Choosing N-representability conditions beyond P, Q and G: 8 electrons in 6 orbitals of thioketene

Thioketene (C₂H₂S, SMILES C=C=S, with its heavy atoms numbered from the left). It lies in the yz plane. Bond lengths in Å: C1–C2 1.29; C2–S 1.56. We keep 8 electrons in 6 delocalized RHF/6-31G orbitals, named by their main parts, and freeze the other 22. Filled in the mean field: 1 = s(S), 2 = πx(C1–C2) + px(S), 3 = πy(C2–S), 4 = πx(C1–C2) − px(S). Empty: 5 = πy*(C2–S), 6 = πx*(C1–C2).

H = Σ h_pq E_pq + ½ Σ (pq|rs)(E_pq E_rs − δ_qr E_ps), where E_pq = a_p†a_q + b_p†b_q, and a and b annihilate up and down electrons. Our bounds are for this finite model, defined by these rounded integrals, with h_pq = h_qp, (pq|rs) = (qp|rs) = (rs|pq) and all others zero. All energies are in millihartree.
h11 = −3225, h22 = −2699, h33 = −2859, h44 = −2482, h55 = −2537, h66 = −2148, h24 = 291, h26 = 183, h35 = 97, h46 = 304
(11|11) = 561, (11|22) = 302, (11|33) = 394, (11|44) = 344, (11|55) = 329, (11|66) = 241, (22|22) = 386, (22|33) = 338, (22|44) = 333, (22|55) = 387, (22|66) = 399, (33|33) = 409, (33|44) = 316, (33|55) = 396, (33|66) = 310, (44|44) = 340, (44|55) = 321, (44|66) = 336, (55|55) = 482, (55|66) = 403, (66|66) = 475
(12|12) = 28, (13|13) = 58, (14|14) = 56, (15|15) = 38, (16|16) = 13, (23|23) = 12, (24|24) = 105, (25|25) = 12, (26|26) = 92, (34|34) = 11, (35|35) = 111, (36|36) = 6, (45|45) = 7, (46|46) = 83, (56|56) = 15
(11|24) = −121, (11|26) = 11, (11|35) = −104, (11|46) = −91, (22|24) = 20, (22|26) = −57, (22|35) = 48, (22|46) = −18, (33|24) = −50, (33|26) = −42, (33|35) = −16, (33|46) = −59, (44|24) = −13, (44|26) = 10, (44|35) = −8, (44|46) = −6, (55|24) = 15, (55|26) = −83, (55|35) = 77, (55|46) = −39, (66|24) = 85, (66|26) = −50, (66|35) = 88, (66|46) = 36
(12|14) = −39, (12|16) = 18, (13|15) = −45, (14|16) = −26, (23|25) = 3, (23|34) = −7, (23|36) = −2, (23|45) = 8, (23|56) = −10, (24|26) = −9, (24|35) = 70, (24|46) = 70, (25|34) = 7, (25|36) = −8, (25|45) = 1, (25|56) = −8, (26|35) = −52, (26|46) = 47, (34|36) = −5, (34|45) = −6, (34|56) = 2, (35|46) = 23, (36|45) = 1, (36|56) = 6, (45|56) = −6

How cheaply can we bound the energy E of the lowest singlet to within 0.05? The variational 2-RDM (two-electron reduced density matrix) lower bound, or bootstrap, is a semidefinite program. Its unknowns are the one- and two-body moments (expectation values), and it minimizes ⟨H⟩ under conditions that the true state meets. The moments that it finds, the minimizer, need not be those of any state. They can be taken real, and averaged over spin rotations and the changes of orbitals' signs that leave H unchanged. We start with the sum rules ⟨N⟩ = 8, ⟨E_pq N⟩ = 8⟨E_pq⟩ and ⟨S²⟩ = 0, and with ⟨O†O⟩ ≥ 0 for every O that removes two electrons (the P condition), adds two (Q) or moves one (G). At each step we try further conditions, going on to larger ones, up to a limit, if none gains much. We shortlist them by their results, and from that list keep the cheapest that meets the target, or else the cheapest that gains at least three quarters as much as the best.

For orbital 1, say, α1 = a1†a1, β1 = b1†b1, α1′ = 1 − α1, n1 = E11, m1 = 2 − n1, S1 is its spin, and z1, s1 and d1 project on zero, single and double occupation. A configuration lists the number of electrons in each orbital. The upper bound comes from a trial state, here the lowest singlet eigenvector, at −13320.251. Its main configurations, with their weights rounded down, are 222200 93.0%, 220220 2.0%, 222002 1.4%, 212102 1.1%, 202202 0.79%, 211211 0.71%. Numbers are computed in floating point unless they are called proved. Proved bounds are rounded outwards. Unproved energies and gains can be off by 1 in their last digit, as we round them so that they add up. Working uses the printed numbers, an expectation value given without working uses the unrounded moments, and a 0 may be a small number rounded.

Step 1. P, Q and G give −13321.464, which leaves a gap of 1.213. We show a few of the moments, rounded, in units of 10⁻⁵. We mostly pick ones that differ a lot from the trial state's, or that a test below depends on.
moment | meaning | trial state | minimizer
m2n6 | holes in orbital 2 times electrons in πx*(C1–C2) | 6579 | 7111
m4n6 | holes in orbital 4 times electrons in πx*(C1–C2) | 8685 | 8962
n5n6 | electrons in πy*(C2–S) times electrons in πx*(C1–C2) | 1578 | 2285
S2·S3 | spin correlation of orbital 2 and πy(C2–S) | −227 | −426
S2·S5 | spin correlation of orbital 2 and πy*(C2–S) | 155 | 315
E62² | a pair from orbital 2 to πx*(C1–C2) | −17776 | −18949
E52E63 | electrons from orbital 2 to πy*(C2–S) and from πy(C2–S) to πx*(C1–C2) | −3222 | −298
Against the trial state, the minimizer changes the terms of H that move no electrons by +2.15. Among the others, it saves most on moving two electrons from orbital 2 and πy(C2–S) to πy*(C2–S) and πx*(C1–C2) (−1.23), then a pair from orbital 2 to πx*(C1–C2) (−1.08), then a pair from πy(C2–S) to πy*(C2–S) (−0.80).

Erdahl's T1 condition is ⟨O†O + OO†⟩ ≥ 0 for any sum O of products of three annihilators. The three-body terms cancel. T2 is like T1, but for products of a creator followed by two annihilators. The negative eigenvalues of the whole T1 matrix, over spin orbitals, add up to −3188 in those units, with most weight on products of the orbitals 256 (13%), 355 (10%), 266 (9%) and 456 (8%). Those of T2 add up to −18823, led by 3†26 (6%), 5†46 (5%), 5†35 (5%) and 6†35 (5%).

To find the numbered tests, we scan thousands of simple inequalities at the minimizer, and pick a few that it breaks, favouring short ones with a large estimated gain. For contrast, we sometimes add one that it meets.

(1) Let T = S1 + S3 + S5, the spin of s(S), πy(C2–S) and πy*(C2–S), and X = s3 − s1 − s5. If just 3 is singly occupied, X = 1 and a spin is left over, so T² ≥ ¾. Otherwise X ≤ 0. So T² ≥ ¾X.
⟨T² − ¾X⟩ = ⟨(3/2) s1 + (3/2) s5 + 2 S1·S3 + 2 S1·S5 + 2 S3·S5⟩ = (3/2)(0) + (3/2)(1097) + 2(0) + 2(−1) + 2(−785) = 73.5, so it holds. The trial state gives 156.

(2) X = α6 + β6 − α2′ − α4′ takes integer values, so X(X − 1) ≥ 0.
⟨½X(X − 1)⟩ = ⟨α2′ + α4′ + α2′α4′ − α2′α6 − α2′β6 − α4′α6 − α4′β6 + α6β6⟩ = 1946 + 2320 + 83 − 1935 − 1620 − 2314 − 2167 + 3619 = −68, which is impossible. The trial state gives 23.8. Mixing in 68/91.8 ≈ 74% of the trial state would repair it, so alone it can close at most that much of the gap.

(3) X = m2 + m4 − n6, or 4 less the electrons in orbitals 2, 4 and 6, takes integer values, so X² ≥ X.
⟨X⟩ = ⟨m2 + m4 − n6⟩ = 3893 + 4640 − 8333 = 200
⟨X²⟩ = ⟨m2 + m4 + n6 + 2 z2 + 2 z4 + 2 d6 + 2 m2m4 − 2 m2n6 − 2 m4n6⟩ = 3893 + 4640 + 8333 + 2(1009) + 2(1614) + 2(3619) + 2(1429) − 2(7111) − 2(8962) = 62
⟨½X(X − 1)⟩ = ½(62) − ½(200) = −69, which is impossible. The trial state gives 32.

T2′ extends T2 by letting each of its two squares add its own single annihilators, on any of the same orbitals, to O. Braces limit O to some orbitals. Three sets in braces give the orbitals for each of O's three factors. Doublet or quartet limits O to that spin. We can ask that a few orbitals have a positive reduced density matrix, with only the electron numbers and spins that the other orbitals can complete. Its higher moments are new unknowns, shared with any other condition on those orbitals.
A condition's cost is its number of Lagrange multipliers: one for an equation or inequality, and r(r + 1)/2 for each spin block with r rows, which makes 2034 for P, Q and G. Its least eigenvalue is that of its matrix at the current minimizer, in the moments' units, with a row for each distinct product of operators. Its gain is the rise in the bound when we add it and solve again. A density matrix has a row for each allowed state. Higher moments are chosen to make the least eigenvalue as large as possible, even where kept conditions share them.
To search for good orbitals for a type of condition, we estimate the gains of many choices, solve with up to three of the most promising, and list the best. Other candidates may just take the orbitals of a numbered test. In all we solve with 15 conditions, and list 9.
condition | cost | least eigenvalue | gain
(1) alone | 1 | – | 0.000
(2) alone | 1 | – | 0.046
(3) for every choice of orbitals | 20 | – | 0.039
quartet T2 on {2,3,5} | 45 | −66 | 0.029
T2′ on {1,5} | 81 | −0.91 | 0.000
density matrix of {2,4,6} | 91 | −15 | 0.223
T1 on {3}{5,6}{2,3,4,5,6} | 120 | −169 | 0.097
quartet T1 | 210 | 0.05 | 0.000
T2 on {2,4,6} | 423 | −78 | 0.100
We keep the density matrix of {2,4,6}, and the gap falls to 0.990.

Step 2.
moment | meaning | trial state | minimizer
d5 | πy*(C2–S) doubly occupied | 2229 | 2452
m3n5 | holes in πy(C2–S) times electrons in πy*(C2–S) | 9914 | 10484
S2·S5 | spin correlation of orbital 2 and πy*(C2–S) | 155 | 283
S4·S5 | spin correlation of orbital 4 and πy*(C2–S) | −43 | −121
E52E63 | electrons from orbital 2 to πy*(C2–S) and from πy(C2–S) to πx*(C1–C2) | −3222 | −1679

The negative eigenvalues of T1 add up to −2249, led by 256 (17%), 355 (11%), 346 (9%) and 456 (9%). Those of T2 add up to −13432, led by 6†56 (6%), 5†35 (5%), 5†46 (5%) and 3†26 (4%).

(4) W = S3·S5 − S2·S5 vanishes unless πy*(C2–S) has an unpaired electron. If only orbital 3 has one too, W ≥ −¾, and if only 2 has, W ≥ −¼. If both have, W is 0 in the quartet and ±½√3 in the doublets. So, rounding down, W ≥ −⅞ s5.
⟨⅞ s5 + S3·S5 − S2·S5⟩ = ⅞(1111) + (−839) − 283 ≈ −150, which is impossible. The trial state gives 80.

(5) This tests the amplitude for moving two electrons from orbital 2 and πy*(C2–S) to πy(C2–S) and πx*(C1–C2) with the T1 operators u = b2a3a5, v = a2a3b5 and w = a3b3a6, writing (u,v) for ⟨u†v + vu†⟩.
(u,u) = ⟨β2α3α5 + β2′α3′α5′⟩ = ⟨α5 + β2′α3′ − β2′α5 − α3′α5⟩ = 3007 + 414 − 465 − 2901 = 55
(v,v) = ⟨α2α3β5 + α2′α3′β5′⟩ = ⟨β5 + α2′α3′ − α2′β5 − α3′β5⟩ = 3007 + 196 − 465 − 2341 = 397
(w,w) = ⟨α3β3α6 + α3′β3′α6′⟩ = ⟨α6 + α3′β3′ − α3′α6 − β3′α6⟩ = 4166 + 2264 − 369 − 446 = 5615
(u,v) = ⟨−a2†b5†b2a5⟩ = 189
(u,w) = ⟨−a6†b3†b2a5⟩ = −596
(v,w) = ⟨a6†b3†b5a2⟩ = −554
For O = 14u − 4v + w, (O,O) = 196(55) + 16(397) + 5615 − 112(189) + 28(−596) − 8(−554) = −10677, which is impossible. The trial state gives 13766.

We solve with 19 conditions, and list 9.
condition | cost | least eigenvalue | gain
(5) with any coefficients | 6 | −50 | 0.016
T2 on {2,6}†{3,5}{3,5} | 39 | −96 | 0.084
quartet T1 on {1,2,3,4,5} | 55 | 19 | 0.000
T2′ on {1,3} | 81 | −0.70 | 0.001
density matrix of {2,3,5} | 91 | −15 | 0.219
(4) for every choice of orbitals | 120 | – | 0.048
T2 on {2,4,6} | 423 | 4.2 | 0.000
T2 on {2,3,5} | 423 | −146 | 0.107
T1 on {3,5}{2,3,6}{2,4,5,6} | 480 | −249 | 0.295
The last addition has cut the gain of T2 on {2,4,6} from 0.100 to 0.000. We keep T1 on {3,5}{2,3,6}{2,4,5,6}, and the gap falls to 0.695.

Step 3. The unit is now 10⁻⁴.
moment | meaning | trial state | minimizer
n5 | electrons in πy*(C2–S) | 571 | 592
z3 | πy(C2–S) empty | 217 | 224
m1n6 | holes in s(S) times electrons in πx*(C1–C2) | 2 | 18
S3·S6 | spin correlation of πy(C2–S) and πx*(C1–C2) | 11 | 16
E62E53 | electrons from orbital 2 to πx*(C1–C2) and from πy(C2–S) to πy*(C2–S) | 1553 | 1616

The negative eigenvalues of T1 add up to −30, led by 355 (23%), 255 (15%), 256 (12%) and 266 (9%). Those of T2 add up to −463, led by 2†16 (5%), 6†56 (5%), 3†35 (4%) and 3†26 (4%).

(6) This tests the amplitude for moving two electrons from orbital 4 and πy*(C2–S) to πy(C2–S) and πx*(C1–C2) with the T2 operators u = b3†a3a5, v = b6†a5a6, w = b4†a3a6 and x = b4†a4a5.
(u,u) = ⟨α3β3′α5 + α3′β3α5′⟩ = ⟨α3′ − α3′β3′ − α3′α5 + β3′α5⟩ = 286 − 224 − 285 + 228 = 5
(v,v) = ⟨α5α6β6′ + α5′α6′β6⟩ = ⟨β6 + α5α6 − α5β6 − α6β6⟩ = 413 + 33 − 48 − 362 = 36
(w,w) = ⟨α3β4′α6 + α3′β4α6′⟩ = ⟨α3′ − α3′β4′ − α3′α6 + β4′α6⟩ = 286 − 10 − 29 + 215 = 462
(x,x) = ⟨α4β4′α5 + α4′β4α5′⟩ = ⟨α4′ − α4′β4′ − α4′α5 + β4′α5⟩ = 230 − 158 − 16 + 12 = 68
(u,v) = ⟨a3†b6†b3a6⟩ = −11
(u,w) = ⟨−a6†b3†b4a5⟩ = −28
(u,x) = ⟨−a3†b4†b3a4⟩ = 2
(v,w) = ⟨−a3†b6†b4a5⟩ = −48
(v,x) = ⟨a4†b6†b4a6⟩ = 13
(w,x) = ⟨a3†a6†a5a4⟩ = −20
For O = 10u + 4v + w − x, (O,O) = 100(5) + 16(36) + 462 + 68 + 80(−11) + 20(−28) − 20(2) + 8(−48) − 8(13) − 2(−20) = −322, which is impossible. The trial state gives 98.

A triangle inequality says that the probabilities of an occupation pattern on three spin orbitals and of its opposite have a nonnegative sum.
We solve with 27 conditions, and list 12.
condition | cost | least eigenvalue | gain
(6) with any coefficients | 10 | −2.8 | 0.024
T2′ on {1,2} | 81 | −0.79 | 0.003
quartet T2 on {2,3,5,6} | 300 | −2.1 | 0.043
T2 on {1,2,4} | 423 | −0.84 | 0.003
all triangle inequalities | 440 | −0.38 | 0.003
T1 on {4,6}{2,4,5}{2,3,5,6} | 480 | −1.6 | 0.016
T2 on {2,3,4,6}†{5}{2,3,4,5} | 484 | −2.0 | 0.039
T1 on {2,3,4,5,6} | 875 | −3.4 | 0.071
T2′ on {2,3,4}†{3,5}{3,4,5,6} | 1201 | −4.0 | 0.113
all of T1 | 2695 | −5.1 | 0.167
quartet T2 on {2,3,4,5,6}†{1,3,4,5,6}{2,3,4,5,6} | 2850 | −6.9 | 0.332
T2′ on {2,3,5,6} | 2928 | −3.7 | 0.044
We keep quartet T2 on {2,3,4,5,6}†{1,3,4,5,6}{2,3,4,5,6}, and the gap falls to 0.363.

Step 4.
moment | meaning | trial state | minimizer
n5 | electrons in πy*(C2–S) | 571 | 584
m1n6 | holes in s(S) times electrons in πx*(C1–C2) | 2 | 10
m3n6 | holes in πy(C2–S) times electrons in πx*(C1–C2) | 157 | 135
E53² | a pair from πy(C2–S) to πy*(C2–S) | −2833 | −2859
E62E53 | electrons from orbital 2 to πx*(C1–C2) and from πy(C2–S) to πy*(C2–S) | 1553 | 1619
Against the trial state, the minimizer changes the terms of H that move no electrons by +0.71. Among the others, it saves most on moving two electrons from orbital 2 and πy(C2–S) to πy*(C2–S) and πx*(C1–C2) (−0.67), then a pair from πy(C2–S) to πy*(C2–S) (−0.29), then a pair from orbital 4 to πx*(C1–C2) (−0.27).

The negative eigenvalues of T1 add up to −9, led by 355 (21%), 466 (17%), 266 (15%) and 255 (14%). Those of T2 add up to −87, led by 2†16 (9%), 3†35 (7%), 1†35 (4%) and 5†35 (4%).

We solve with 11 conditions, and list 6.
condition | cost | least eigenvalue | gain
quartet T1 | 210 | 0.18 | 0.000
all triangle inequalities | 440 | 0 | 0.000
T2 on {1,2,4,6} | 2380 | −1.1 | 0.003
all of T1 | 2695 | −3.0 | 0.020
T2′ on {1,2,4,6} | 2928 | −1.3 | 0.007
T2′ on {2,3,4,5}†{4,5,6}{2,3,5,6} | 4761 | −2.5 | 0.162
We keep T2′ on {2,3,4,5}†{4,5,6}{2,3,5,6}, and the gap falls to 0.201.

Step 5. The unit is now 10⁻⁵.
moment | meaning | trial state | minimizer
n5 | electrons in πy*(C2–S) | 5709 | 5799
m1n6 | holes in s(S) times electrons in πx*(C1–C2) | 18 | 41
m4n5 | holes in orbital 4 times electrons in πy*(C2–S) | 526 | 570
E53 | an electron from πy(C2–S) to πy*(C2–S) | 5138 | 5126
E62E53 | electrons from orbital 2 to πx*(C1–C2) and from πy(C2–S) to πy*(C2–S) | 15533 | 15861

The negative eigenvalues of T1 add up to −70, led by 266 (19%), 355 (15%), 256 (13%) and 466 (13%). Those of T2 add up to −307, led by 2†46 (7%), 3†35 (7%), 6†66 (6%) and 1†35 (6%).

We solve with 9 conditions, and list 6.
condition | cost | least eigenvalue | gain
quartet T1 | 210 | 1.3 | 0.000
T2 on {1,2,3} | 423 | 0 | 0.000
density matrix of {1,2,3,5} | 507 | −0.22 | 0.008
all of T1 | 2695 | −23 | 0.012
T2 on {2,3,4,5,6}†{2,3,4,6}{2,3,5,6} | 7945 | −20 | 0.082
T2 on {2,3,4,5,6} | 9150 | −38 | 0.109
We keep T2 on {2,3,4,5,6}†{2,3,4,6}{2,3,5,6}, and the gap falls to 0.119.

Step 6.
moment | meaning | trial state | minimizer
n5 | electrons in πy*(C2–S) | 5709 | 5752
S4·S5 | spin correlation of orbital 4 and πy*(C2–S) | −43 | −55
S5·S6 | spin correlation of πy*(C2–S) and πx*(C1–C2) | −190 | −199
E53 | an electron from πy(C2–S) to πy*(C2–S) | 5138 | 5140
E64² | a pair from orbital 4 to πx*(C1–C2) | −23430 | −23570

The negative eigenvalues of T2 add up to −146, led by 3†15 (8%), 3†35 (7%), 1†11 (6%) and 5†35 (6%).

We solve with 6 conditions, and list 4.
condition | cost | least eigenvalue | gain
all triangle inequalities | 440 | 0 | 0.000
T2 on {1,2,3,4} | 2380 | 0 | 0.000
quartet T2 | 4095 | −3.6 | 0.003
T2′ on {2,3,4,5,6} | 10455 | −19 | 0.074
We keep T2′ on {2,3,4,5,6}, and the gap falls to 0.045.

These six additions cost 26582, and meet the target. Leaving out each addition in turn would lose 0.000, 0.000, 0.000, 0.000, 0.000 and 0.074. So T2 on {2,3,4,5,6}†{2,3,4,6}{2,3,5,6}, the costliest that the target can spare, could now be dropped, which would save 7945 and leave a gap of 0.045. For comparison, P, Q and G would leave 0.566 with all of T1 at a cost of 2695, or 0.022 with all of T2′ at a cost of 30201.

For the conditions that we kept, the Lagrange multipliers write H as a constant plus terms with nonnegative expectation values (a sum-of-squares certificate, too long to print). Rounding them and the trial state, checking in exact arithmetic and rounding the result outwards proves −13320.296 ≤ E ≤ −13320.250.
Evaluating the certificate in the trial state shows where the remaining gap is, rounded so as to add up: 0.011 in Q, 0.001 in G, 0.001 in quartet T2 on {2,3,4,5,6}†{1,3,4,5,6}{2,3,4,5,6}, 0.001 in T2 on {2,3,4,5,6}†{2,3,4,6}{2,3,5,6} and 0.031 in T2′ on {2,3,4,5,6}. The other conditions have under 0.001 each.